Gap of a frustration-free condensate with 3 modes

N bosons with annihilators a, b, c have the Hamiltonian H/N, where H = B₁†B₁ + B₂†B₂ + B₃†B₃ and
B₁ = a² − 4b²
B₂ = b² − bc
B₃ = bc − c²
Bound the least nonzero level Δ as N → ∞.

All bounds are rounded outwards (lower ones down, upper ones up). The percentage width comes from the printed bounds.

H is a sum of positive terms hᵢⱼ, one for each pair of particles. On monomials in the creation operators it acts by differentiation, and is an integer matrix. Two particles: H = [[2,−8,0,0], [−8,34,−1,0], [0,−2,2,−2], [0,0,−1,2]] on a²,b²,bc,c²; and H = 0 on any other pair. So a pair term has norm at most 35.945.

Upper bounds. A condensate φ on which every B vanishes has zero energy. Move one boson to an eigenvector of the weighted sum of ∇B∇Bᵀ/|φ|². That state is an eigenstate of H/N up to an error of order 1/√N, so each nonzero eigenvalue x is at least Δ. For example, by amplitudes a:b:c,
2:1:1 has [[8,−16,0], [−16,33,−1], [0,−1,1]]/3, x(3x² − 42x + 16) = 0, so Δ ≤ (21 − √393)/3 ≤ 0.39193.

Lower bounds. H² sums products of pair terms that coincide (≥ 0), share one particle (T) or are disjoint (R ≥ 0). If T + tR ≥ κH for n particles and some fixed t, averaging over the n-subsets of N particles gives T + tR(n − 3)/(N − 3) ≥ κH(N − 2)/(n − 2). For large N the left side is at most H², so Δ ≥ κ/(n − 2). For n = 3, κ is the least generalized eigenvalue away from the zero mode. On the classes of connected states on which H acts:
a³,ab²,abc,ac²: H = [[6,−8,0,0], [−24,34,−1,0], [0,−2,2,−2], [0,0,−1,2]], T = [[24,−32,0,0], [−96,128,0,0], [0,0,0,0], [0,0,0,0]], κ²(κ − 4) = 0, κ = 0
a²b,a²c,b³,b²c,bc²,c³: H = [[2,0,−24,0,0,0], [0,2,0,−8,0,0], [−8,0,102,−2,0,0], [0,−8,−6,38,−4,0], [0,0,0,−4,6,−6], [0,0,0,0,−2,6]], T = [[128,0,−1632,32,0,0], [0,0,48,−32,16,0], [−544,16,6942,−208,6,0], [32,−32,−624,298,−96,18], [0,16,18,−96,42,−48], [0,0,0,6,−16,30]], (κ + 8)(κ⁴ − 87κ³ + 1370κ² − 5792κ + 4096) = 0, κ = −8
That proves nothing.
For n = 4, t = 1, κ is the least generalized eigenvalue away from the zero mode. On the classes of connected states on which H acts:
the 9 states connected to a⁴: κ = −1.650
a³b,a³c,ab³,ab²c,abc²,ac³: H = [[6,0,−24,0,0,0], [0,6,0,−8,0,0], [−24,0,102,−2,0,0], [0,−24,−6,38,−4,0], [0,0,0,−4,6,−6], [0,0,0,0,−2,6]], T + R = [[408,0,−1728,32,0,0], [0,24,48,−64,16,0], [−1728,48,7326,−208,6,0], [96,−192,−624,426,−96,18], [0,48,18,−96,42,−48], [0,0,0,6,−16,30]], κ⁵ − 87κ⁴ + 1066κ³ + 1968κ² − 36960κ + 36608 = 0, κ = −5.834
That proves nothing.

Lower bounds on Δ as n grows. Knabe's version uses only the n-particle gap ε and the pair term's norm, and the other columns are κ/(n − 2):
n | largest matrix | gap ε of H ≥ | Knabe (ε − 35.945)/(n − 2) | t = 0 | t = 1 | t = 100 | seconds
3 | 6 | 0.2084 | none | fails (≈ −8.0) | fails (≈ −8.0) | fails (≈ −8.0) | 0.01
4 | 9 | 0.5555 | none | fails (≈ −2.9) | fails (≈ −2.9) | fails (≈ −2.9) | 0.02
5 | 12 | 0.9641 | none | fails (≈ −1.3) | fails (≈ −1.2) | 0.339 | 0.02
7 | 20 | 1.79 | none | fails (≈ −0.29) | 0.000300 | 0.3829 | 0.03
10 | 36 | 2.959 | none | 0.0680 | 0.253 | 0.3896 | 0.04
15 | 72 | 4.886 | none | 0.170 | 0.308 | 0.3907 | 0.06
25 | 182 | 8.785 | none | 0.207 | 0.341 | 0.39128 | 0.3

So 0.39128 ≤ Δ ≤ 0.39193, a width of 0.17% of the upper bound. A worst state (uncertified) at n = 25, t = 100 has mean composition 65:16:19%, against 67:17:17% (100% in all before rounding) for the best condensate above.